One electron on the bare nuclei of C₃H₇N (SMILES C=CCN)

The 11 nuclei of C₃H₇N are fixed by this idealized Z-matrix, in bohr and degrees:
C1
C2 C1 2.55
C3 C2 2.8 C1 125
N4 C3 2.75 C2 109 C1 120
H5 C1 2.05 C2 122 C3 0
H6 C1 2.05 C2 121 C3 180
H7 C2 2.05 C1 119 H5 180
H8 C3 2.05 C2 109 C1 −120
H9 C3 2.05 C2 112 C1 0
H10 N4 1.95 C3 109 C2 −65
H11 N4 1.9 C3 109 C2 180
One nonrelativistic electron in ℝ³ has H = −½Δ − Σ Zᵢ/rᵢ in atomic units. We enclose the deepest levels of this ion, C₃H₇N³¹⁺.

Bounds are rounded outwards (lower ones down, upper ones up). Percentages come from the printed numbers.

Near a nucleus Z, the other 10 attract by Φ + U₁ + U₂ + …, where the multipole Uₗ has the angular mean square (Mₗrˡ)²/(2l+1), so M₁ is the field. Its 1s level should be near e = −Z²/2 − Φ. Distances are shown rounded, but all sums use them unrounded.
C1: Φ = 6/2.55 + 6/4.75 + 7/6.57 + 2×1/2.05 + 1/3.97 + 1/6.04 + 1/5.03 + 1/6.46 + 1/8.15 ≈ 6.552, so e ≈ −24.552. The fields, 0.92 from C2, 0.27 from C3, 0.24 from H5, 0.24 from H6 and 6 more, combine to M₁ = 1.20; M₂ = 0.445 and M₃ = 0.212.
C2: Φ = 6/2.55 + 6/2.8 + 7/4.52 + 1/4.03 + 1/4.01 + 1/2.05 + 1/3.97 + 1/4.04 + 1/4.97 + 1/6.17 ≈ 7.892, so e ≈ −25.892. The fields, 0.92 from C1, 0.77 from C3, 0.34 from N4, 0.24 from H7 and 6 more, combine to M₁ = 0.763; M₂ = 0.503 and M₃ = 0.245.
C3: Φ = 6/4.75 + 6/2.8 + 7/2.75 + 1/5.27 + 1/6.60 + 1/4.13 + 2×1/2.05 + 1/3.85 + 1/3.82 ≈ 8.032, so e ≈ −26.032. The fields, 0.93 from N4, 0.77 from C2, 0.27 from C1, 0.24 from H8 and 6 more, combine to M₁ = 0.915; M₂ = 0.273 and M₃ = 0.262.
N4: Φ = 6/6.57 + 6/4.52 + 6/2.75 + 1/7.20 + 1/8.22 + 1/5.14 + 1/3.95 + 1/3.92 + 1/1.95 + 1/1.9 ≈ 6.426, so e ≈ −30.926. The fields, 0.79 from C3, 0.29 from C2, 0.28 from H11, 0.26 from H10 and 6 more, combine to M₁ = 1.16; M₂ = 0.306 and M₃ = 0.196.

Cutting space into disjoint balls and their exterior, with Neumann conditions, lowers every level. For a nucleus alone in a ball of radius d, the slopes of hydrogen's regular s and p solutions at Zd give floors, in units of Z²: N (d = 0.8) has its first two levels above −0.503×49 and −0.181×49; C (d = 0.9) has its first two levels above −0.504×36 and −0.183×36; H (d = 0.6) has no level under −2.557. In C3's ball the others attract by at most Σ Z/(distance − 0.9) ≈ 6/3.85 + 6/1.9 + 7/1.85 + 1/4.37 + 1/5.70 + 1/3.23 + 2×1/1.15 + 1/2.95 + 1/2.92, which rounds up to 11.7. The exterior's potential is harmonic, so it is lowest on some ball's surface. For each ball, here are that attraction, the floors under its first two levels, and the floor under the potential on its surface.
ball | others | first | second | surface
C1 | 9.3 | −27.5 | −15.9 | −16.0
C2 | 11.4 | −29.6 | −18.0 | −18.1
C3 | 11.7 | −29.9 | −18.3 | −18.4
N4 | 8.7 | −33.4 | −17.6 | −17.5
H9 (the worst H) | 10.9 | −13.5 | – | −12.6
So at most 4 levels lie under ρ = −18.4, set by C3's surface, and the ground energy is at least −33.4, against −512 for the united atom.

With that count, Temple's lower bound lies about σ²/(−18.4 − e) under the energy of a trial function with variance σ². A plain 1s has σ² ≈ M₁²/Z² + 9M₂²/2Z⁴ + 45M₃²/Z⁶. The factor 1 + Σ Uₗ(1/(lZ²) + r/((l+1)Z)), over l ≤ L, cancels those multipoles and gains about 9M₁²/4Z⁴ + 15M₂²/2Z⁶ + 525M₃²/8Z⁸.
C1: σ² ≈ 1.20²/36 + 0.445²/288 + 0.212²/1037 ≈ 0.041, and with every remainder bounded it is at most 0.042, costing 0.042/6.15 = 0.0068. Polarizing gains 0.0025 + 3.2×10⁻⁵ + 1.8×10⁻⁶, and leaves σ² ≤ 0.0011, 0.00014, 7.8×10⁻⁵ for L = 1, 2, 3.
C2: σ² ≈ 0.763²/36 + 0.503²/288 + 0.245²/1037 ≈ 0.017, and with every remainder bounded it is at most 0.018, costing 0.018/7.49 = 0.0024. Polarizing gains 0.0010 + 4.1×10⁻⁵ + 2.3×10⁻⁶, and leaves σ² ≤ 0.00100, 9.3×10⁻⁵, 1.8×10⁻⁵ for L = 1, 2, 3.
C3: σ² ≈ 0.915²/36 + 0.273²/288 + 0.262²/1037 ≈ 0.024, and with every remainder bounded it is at most 0.024, costing 0.024/7.63 = 0.0031. Polarizing gains 0.0015 + 1.2×10⁻⁵ + 2.7×10⁻⁶, and leaves σ² ≤ 0.00039, 0.00012, 3.0×10⁻⁵ for L = 1, 2, 3.
N4: σ² ≈ 1.16²/49 + 0.306²/534 + 0.196²/2614 ≈ 0.028, and with every remainder bounded it is at most 0.028, costing 0.028/12.5 = 0.0022. Polarizing gains 0.0013 + 6.0×10⁻⁶ + 4.4×10⁻⁷, and leaves σ² ≤ 0.00027, 3.5×10⁻⁵, 1.7×10⁻⁵ for L = 1, 2, 3.

Lehmann's method treats the 4 functions together: if (H−λ)(H−ρ) is negative on the span of m of them, m levels lie between λ and ρ. Terms between sites are bounded by Cauchy–Schwarz. This and Ritz's upper bounds take 0.5 s of interval arithmetic. The table has each level's enclosure without polarization, its widths before rounding as L grows, and the best enclosure.
level | near | L=0 | widths at L=1, 2, 3 | best | width/Φ
1 | N4 | [−30.9278, −30.9255] | 2×10⁻⁵, 3×10⁻⁶, 1×10⁻⁶ | [−30.926827, −30.926825] | 3×10⁻⁵%
2 | C3 | [−26.0357, −26.0324] | 5×10⁻⁵, 2×10⁻⁵, 6×10⁻⁶ | [−26.033946, −26.033939] | 9×10⁻⁵%
3 | C2 | [−25.8948, −25.8924] | 0.0001, 1×10⁻⁵, 4×10⁻⁶ | [−25.893491, −25.893485] | 8×10⁻⁵%
4 | C1 | [−24.5585, −24.5517] | 0.0002, 2×10⁻⁵, 1×10⁻⁵ | [−24.55430, −24.55427] | 0.0005%

The C levels spread over at least 1.47, from C3 up to C1. To more digits C1's e is in [−24.5517107, −24.5517106], so level 4 lies between 0.00255 and 0.00259 below it. The balls' −33.4 was 8.0% too low.